Replacing the long-range repulsion in a 12-dot piece of the triangular lattice by a short-range lower bound

The dots, with one orbital each, lie on a triangular grid:

 1   2       3   4
   5   6   7       8
         9  10  11
          12

The 17 nearest-neighbour bonds are 1–2, 3–4, 5–6–7, 9–10–11, 1–5, 2–5, 2–6, 3–7, 4–8, 6–9, 7–9, 7–10, 8–11, 9–12 and 10–12. The Hamiltonian is H = −t Σ hᵢⱼ + U Σ nᵢ↑nᵢ↓ + Σ Vᵢⱼnᵢnⱼ, where hᵢⱼ = Σσ (c†ᵢσ cⱼσ + h.c.) hops along a bond. Here t = 1 and U = 8, so energies are in units of t. The last sum has each pair of dots once. At r spacings apart, Vᵢⱼ is 2/r rounded to 0.01.

E₀ is the lowest energy of this finite extended Hubbard model with three electrons. How much of the repulsion can a short-range model keep, while staying below it as an operator?

Bounds are rounded outwards (lower ones down, upper ones up), and the uniform repulsion W is rounded down. Errors come from the printed numbers.

Up to one-body terms the repulsion is ½Σᵢⱼ Vᵢⱼnᵢnⱼ, with Vᵢᵢ = U. Some of its rows are:
dot 1: 8.00, 2.00, 0.67, 0.50, 2.00, 1.15, 0.76, 0.44, 0.76, 0.58, 0.46, 0.55
dot 2: 2.00, 8.00, 1.00, 0.67, 2.00, 2.00, 1.15, 0.55, 1.00, 0.76, 0.58, 0.67
dot 3: 0.67, 1.00, 8.00, 2.00, 0.76, 1.15, 2.00, 1.15, 1.00, 1.15, 1.00, 0.76
dot 4: 0.50, 0.67, 2.00, 8.00, 0.55, 0.76, 1.15, 2.00, 0.76, 1.00, 1.15, 0.67
dot 5: 2.00, 2.00, 0.76, 0.55, 8.00, 2.00, 1.00, 0.50, 1.15, 0.76, 0.55, 0.76
dot 6: 1.15, 2.00, 1.15, 0.76, 2.00, 8.00, 2.00, 0.67, 2.00, 1.15, 0.76, 1.00

Put xᵢ = nᵢ − ρᵢ, with ρ = (0.26, 0.3, 0.14, 0.26, 0.31, 0.22, 0.25, 0.29, 0.3, 0.3, 0.19, 0.18) rounded from the density of H's numerical ground state, so that Σxᵢ = 0; all eigenvalues below are on such neutral vectors. If V − W is positive semidefinite on them, dropping ½x·(V − W)x can only lower the energy. This is Onsager's argument, and it leaves the repulsion W and a one-body potential. The simpler model's ground state, tried in the full H, also gives an upper bound. A uniform on-site W can be as large as V's least eigenvalue, 5.162, whose charge pattern is (0.15, −0.18, 0.29, −0.22, −0.18, 0.44, −0.48, 0.22, −0.12, 0.45, −0.27, −0.10). With W = 5.16, the dropped term's mean in H's numerical ground state is spread over V's eigenvectors as follows.

eigenvalue v | ⟨x²⟩ along it | ½(v − 5.16)⟨x²⟩
5.162 | 0.2417 | 0.0002
5.370 | 0.2457 | 0.026
5.555 | 0.2493 | 0.049
5.692 | 0.2454 | 0.065
5.948 | 0.2787 | 0.110
6.025 | 0.2569 | 0.111
6.603 | 0.2316 | 0.167
6.854 | 0.2000 | 0.169
8.019 | 0.1594 | 0.228
9.249 | 0.1053 | 0.215
10.910 | 0.0465 | 0.134

A small semidefinite program then chooses, for each of three ranges, a W that is positive semidefinite on neutral vectors and makes that mean nearly least, and V − W ⪰ 0 is checked exactly after rounding. The longest-ranged W is not shown. The table has each entry where some W isn't 0.

dot or pair | V | W on-site | W up to one bond
1 | 8.00 | 5.41 | 7.00
2 | 8.00 | 5.88 | 6.87
3 | 8.00 | 4.90 | 6.35
4 | 8.00 | 5.59 | 6.76
5 | 8.00 | 5.95 | 6.32
6 | 8.00 | 4.50 | 6.29
7 | 8.00 | 4.99 | 6.17
8 | 8.00 | 5.23 | 6.64
9 | 8.00 | 5.48 | 6.66
10 | 8.00 | 5.08 | 6.45
11 | 8.00 | 5.36 | 6.36
12 | 8.00 | 5.81 | 6.86
1–2 | 2.00 | 0 | 1.07
1–5 | 2.00 | 0 | 0.78
2–5 | 2.00 | 0 | 0.76
2–6 | 2.00 | 0 | 0.69
3–4 | 2.00 | 0 | 0.75
3–7 | 2.00 | 0 | 0.47
4–8 | 2.00 | 0 | 0.81
5–6 | 2.00 | 0 | 0.49
6–7 | 2.00 | 0 | 0.55
6–9 | 2.00 | 0 | 0.63
7–9 | 2.00 | 0 | 0.60
7–10 | 2.00 | 0 | 0.60
8–11 | 2.00 | 0 | 0.68
9–10 | 2.00 | 0 | 0.76
9–12 | 2.00 | 0 | 0.92
10–11 | 2.00 | 0 | 0.61
10–12 | 2.00 | 0 | 0.78

Each interacting model's energy is certified by Cholesky factorization in every spin sector, in about 0.07 s. The best determinant found gives −4.754, which is 0.219 above the last row's upper bound. Errors are measured from that bound, as shares of this correlation energy.

W | largest eigenvalue of V − W | dropped term's mean in H's state | Σ⟨nᵢ↑nᵢ↓⟩ in the simpler model | E₀ ≥ | E₀ ≤ | lower bound's error
none (Hartree) | 10.91 | 7.107 | 0.18 | −12.612 | −4.057 | 3488%
uniform on-site | 5.75 | 1.274 | 0.05 | −6.347 | −4.847 | 627%
on-site | 5.46 | 1.042 | 0.05 | −6.131 | −4.834 | 529%
up to one bond | 2.70 | 0.275 | 0.03 | −5.264 | −4.957 | 133%
up to two bonds | 1.48 | 0.130 | 0.02 | −5.107 | −4.970 | 61%
all of V | 0.00 | 0.000 | 0.02 | −4.974 | −4.973 | –

Cutting V off in the fluctuations x, while keeping the one-body potential, isn't safe. Taking U alone or U and the bonds' Vᵢⱼ as W leaves least eigenvalues of −2.84 and −3.13 in V − W, and gives energies of about −3.092 and −4.678, both above E₀.